The minimal polynomial of six Majorana fermions with four couplings

The γᵢ are Hermitian, with γᵢγⱼ + γⱼγᵢ = 2δᵢⱼ, and act on 8 states, of both fermion parities. A string is a Hermitian product such as iγ₁γ₂, and squares to 1. Without writing a matrix, find the lowest eigenvalue E₀ of
  (a) H = −iγ₄γ₆ − 2γ₁γ₂γ₃γ₄ − 2γ₁γ₂γ₅γ₆ + 3γ₁γ₃γ₄γ₅
  (b) H = −2iγ₄γ₆ − 3γ₁γ₂γ₃γ₄ − 2γ₁γ₂γ₅γ₆ + 3γ₁γ₃γ₄γ₅
  (c) H = −iγ₄γ₆ − 2γ₁γ₂γ₃γ₄ + 4γ₁γ₂γ₅γ₆ + 2γ₁γ₃γ₄γ₅
  (d) H = iγ₄γ₆ + 2γ₁γ₂γ₃γ₄ − γ₁γ₂γ₅γ₆ − 2γ₁γ₃γ₄γ₅

Bounds are rounded outwards (lower ones down, upper ones up). Percentages come from the rounded numbers as printed, and are rounded up.

(a) In H², only commuting pairs leave cross terms:
  2(−2γ₁γ₂γ₃γ₄)(−2γ₁γ₂γ₅γ₆) = −8γ₃γ₄γ₅γ₆
  2(−2γ₁γ₂γ₅γ₆)(3γ₁γ₃γ₄γ₅) = −12γ₂γ₃γ₄γ₆
Multiplying on,
  H² = 18 − 8γ₃γ₄γ₅γ₆ − 12γ₂γ₃γ₄γ₆
  H³ = −18iγ₄γ₆ − 52γ₁γ₂γ₃γ₄ − 88γ₁γ₂γ₅γ₆ + 78γ₁γ₃γ₄γ₅ + 8iγ₃γ₅ − 12iγ₂γ₃
  H⁴ = 532 − 288γ₃γ₄γ₅γ₆ − 432γ₂γ₃γ₄γ₆

Try H⁴ = a + bH + cH² + dH³. Four of the coefficients require
  γ₃γ₄γ₅γ₆: −8c = −288
  iγ₃γ₅: 8d = 0
  constant: a + 18c = 532
  iγ₄γ₆: −b − 18d = 0
The only solution is a = −116, b = 0, c = 36, d = 0, and it fits every string. No lower degree works, so the eigenvalues are exactly the roots of x⁴ − 36x² + 116. The largest x² is 18 + 4√13 ≈ 32.4222, so E₀ = −√(18 + 4√13).

For comparison, start from the uniform mixture with γ₁γ₂γ₃γ₄ = γ₁γ₂γ₅γ₆ = 1. With c = cos θ and s = sin θ, U = exp(iθG/2) has U†PU = cP + i·sPG if P anticommutes with G. Apply U in turn for
  G = iγ₂γ₅, c₁ = 3/5, s₁ = −4/5
  G = γ₁γ₂γ₄γ₅, c₂ = 40/41, s₂ = −9/41
Only products of the fixed strings have nonzero means in the starting state, so ⟨iγ₄γ₆⟩ = −s₂ = 9/41, ⟨γ₁γ₂γ₃γ₄⟩ = c₁c₂ = 24/41, ⟨γ₁γ₂γ₅γ₆⟩ = c₂ = 40/41, ⟨γ₁γ₃γ₄γ₅⟩ = s₁c₂ = −32/41. This gives ⟨H⟩ = −9/41 − 2·(24/41) − 2·(40/41) + 3·(−32/41) = −233/41 ≤ −5.6829. So −5.6941 ≤ E₀ ≤ −5.694, and that state misses at most 0.20% of E₀.

(b) The cross terms are
  2(−3γ₁γ₂γ₃γ₄)(−2γ₁γ₂γ₅γ₆) = −12γ₃γ₄γ₅γ₆
  2(−2γ₁γ₂γ₅γ₆)(3γ₁γ₃γ₄γ₅) = −12γ₂γ₃γ₄γ₆
Multiplying on,
  H² = 26 − 12γ₃γ₄γ₅γ₆ − 12γ₂γ₃γ₄γ₆
  H³ = −52iγ₄γ₆ − 102γ₁γ₂γ₃γ₄ − 124γ₁γ₂γ₅γ₆ + 102γ₁γ₃γ₄γ₅ + 24iγ₃γ₅ − 24iγ₂γ₃
  H⁴ = 964 − 624γ₃γ₄γ₅γ₆ − 624γ₂γ₃γ₄γ₆

Try H⁴ = a + bH + cH² + dH³. Four of the coefficients require
  γ₃γ₄γ₅γ₆: −12c = −624
  iγ₃γ₅: 24d = 0
  constant: a + 26c = 964
  iγ₄γ₆: −2b − 52d = 0
The only solution is a = −388, b = 0, c = 52, d = 0, which fits every string and gives x⁴ − 52x² + 388. The largest x² is 26 + 12√2 ≈ 42.9706, so E₀ = −√(26 + 12√2).

For comparison, start from the uniform mixture with γ₁γ₂γ₃γ₄ = γ₁γ₂γ₅γ₆ = 1. Apply U in turn for
  G = iγ₂γ₅, c₁ = 21/29, s₁ = −20/29
  G = γ₁γ₂γ₄γ₅, c₂ = 24/25, s₂ = −7/25
Then ⟨iγ₄γ₆⟩ = −s₂ = 7/25, ⟨γ₁γ₂γ₃γ₄⟩ = c₁c₂ = 504/725, ⟨γ₁γ₂γ₅γ₆⟩ = c₂ = 24/25, ⟨γ₁γ₃γ₄γ₅⟩ = s₁c₂ = −96/145. This gives ⟨H⟩ = −2·(7/25) − 3·(504/725) − 2·(24/25) + 3·(−96/145) = −190/29 ≤ −6.5517. So −6.5552 ≤ E₀ ≤ −6.5551, and that state misses at most 0.054% of E₀.

(c) The cross terms are
  2(−2γ₁γ₂γ₃γ₄)(4γ₁γ₂γ₅γ₆) = 16γ₃γ₄γ₅γ₆
  2(4γ₁γ₂γ₅γ₆)(2γ₁γ₃γ₄γ₅) = 16γ₂γ₃γ₄γ₆
Multiplying on,
  H² = 25 + 16γ₃γ₄γ₅γ₆ + 16γ₂γ₃γ₄γ₆
  H³ = −25iγ₄γ₆ − 114γ₁γ₂γ₃γ₄ + 164γ₁γ₂γ₅γ₆ + 114γ₁γ₃γ₄γ₅ − 16iγ₃γ₅ + 16iγ₂γ₃
  H⁴ = 1137 + 800γ₃γ₄γ₅γ₆ + 800γ₂γ₃γ₄γ₆

Try H⁴ = a + bH + cH² + dH³. Four of the coefficients require
  γ₃γ₄γ₅γ₆: 16c = 800
  iγ₃γ₅: −16d = 0
  constant: a + 25c = 1137
  iγ₄γ₆: −b − 25d = 0
The only solution is a = −113, b = 0, c = 50, d = 0, which fits every string and gives x⁴ − 50x² + 113. The largest x² is 25 + 16√2 ≈ 47.6274, so E₀ = −√(25 + 16√2).

For comparison, start from the uniform mixture with γ₁γ₂γ₃γ₄ = 1, γ₁γ₂γ₅γ₆ = −1. Apply U for
  G = iγ₂γ₅, c₁ = 21/29, s₁ = −20/29
Then ⟨iγ₄γ₆⟩ = 0, ⟨γ₁γ₂γ₃γ₄⟩ = c₁ = 21/29, ⟨γ₁γ₂γ₅γ₆⟩ = −1, ⟨γ₁γ₃γ₄γ₅⟩ = s₁ = −20/29. This gives ⟨H⟩ = −2·(21/29) + 4·(−1) + 2·(−20/29) = −198/29 ≤ −6.8275. So −6.9013 ≤ E₀ ≤ −6.9012, and that state misses at most 1.1% of E₀.

(d) The cross terms are
  2(2γ₁γ₂γ₃γ₄)(−γ₁γ₂γ₅γ₆) = 4γ₃γ₄γ₅γ₆
  2(−γ₁γ₂γ₅γ₆)(−2γ₁γ₃γ₄γ₅) = 4γ₂γ₃γ₄γ₆
Multiplying on,
  H² = 10 + 4γ₃γ₄γ₅γ₆ + 4γ₂γ₃γ₄γ₆
  H³ = 10iγ₄γ₆ + 24γ₁γ₂γ₃γ₄ − 26γ₁γ₂γ₅γ₆ − 24γ₁γ₃γ₄γ₅ + 4iγ₃γ₅ − 4iγ₂γ₃
  H⁴ = 132 + 80γ₃γ₄γ₅γ₆ + 80γ₂γ₃γ₄γ₆

Try H⁴ = a + bH + cH² + dH³. Four of the coefficients require
  γ₃γ₄γ₅γ₆: 4c = 80
  iγ₃γ₅: 4d = 0
  constant: a + 10c = 132
  iγ₄γ₆: b + 10d = 0
The only solution is a = −68, b = 0, c = 20, d = 0, which fits every string and gives x⁴ − 20x² + 68. The largest x² is 10 + 4√2 ≈ 15.6569, so E₀ = −√(10 + 4√2).

For comparison, start from the uniform mixture with γ₁γ₂γ₃γ₄ = −1, γ₁γ₂γ₅γ₆ = 1. Apply U in turn for
  G = iγ₂γ₅, c₁ = 21/29, s₁ = −20/29
  G = γ₁γ₂γ₄γ₅, c₂ = 24/25, s₂ = 7/25
Then ⟨iγ₄γ₆⟩ = −s₂ = −7/25, ⟨γ₁γ₂γ₃γ₄⟩ = −c₁c₂ = −504/725, ⟨γ₁γ₂γ₅γ₆⟩ = c₂ = 24/25, ⟨γ₁γ₃γ₄γ₅⟩ = −s₁c₂ = 96/145. This gives ⟨H⟩ = −7/25 + 2·(−504/725) − 24/25 − 2·(96/145) = −2867/725 ≤ −3.9544. So −3.9569 ≤ E₀ ≤ −3.9568, and that state misses at most 0.064% of E₀.